Temple and Schur bounds for Ni₃ as a triangle

All 3 sites are Ni²⁺ (s = 1). H = Σ J Sᵢ·Sⱼ over 3 bonds (model values, cm⁻¹):
J = 24 on 2–3
J = 22 on 1–2
J = 18 on 1–3
Bound E(S), the lowest energy of total spin S, and find the ground state's spin.

Bounds are rounded outwards (lower ones down, upper ones up), and the squared elements w and the terms of Schur's sum are rounded up. Errors and differences come from the printed numbers.

With S(…) summing spins, H is H₀ = 18 S₁·S₃ + 22 S(1,3)·S₂ plus V = 2 S₂·S₃. If S(1,3) has spin a, H₀ has Kambe's levels ε = −2 a(a+1) + 11 S(S+1) − 58. Also 2 S₂·S₃ ≥ −2×1×(1 + 1) = −4.

By Weyl, a sector's nth level is at least its nth ε − 4; ρ is this bound for n = 2. Its first Kambe state has ⟨H⟩ = η ≥ E, where each bond of V adds J × projection factors × the dot product of the groups it joins. V's squared elements w to other states follow from 6j symbols, and only nonzero ones are listed. Temple gives E ≥ η − Σw/(ρ − η) if η < ρ. The Schur complement gives E ≥ L if L < ρ and Σ w/(ε − 4 − L) ≤ η − L.

S = 1, 3 multiplets: a = 2 at ε = −48, 1 at −40, 0 at −36.
  η = −48 + 2×(1/2)×(−3) = −51, and ρ = −44.
  To a = 1 at −40: w = 2²×5/12 < 1.667
  Temple: E ≥ −51 − 1.667/7 ≥ −51.239.
  Schur: L = −51.231 works, as 1.667/7.231 ≤ 0.2306 ≤ 0.231.

S = 0, 1 multiplet: a = 1 at ε = −62.
  η = −62 + 2×(1/2)×(−2) = −64, which is E.

Diagonalization certifies −51.1698 ≤ E(1) ≤ −51.1697. Errors from that upper end, relative to η − E ≈ −51 + 51.1697 = 0.1697, with Schur and Ritz keeping the lowest Kambe states exactly:
  Weyl: ≥ −52 (489%)
  Temple: ≥ −51.239 (41%)
  1 state: ≥ −51.231 (36%), ≤ −51 (100%)
  2 states: ≥ −51.1720 (1.4%), ≤ −51.1639 (3.4%)
Second-order perturbation theory, −51 − 1.667/8 ≈ −51.208, is too low by 23% of η − E.

For other spins Weyl gives E(2) ≥ −8 from a = 2, E(3) ≥ 58 from a = 2. So S = 0 is lowest, by between −51.1698 + 64 = 12.8302 and −51.1697 + 64 = 12.8303 cm⁻¹.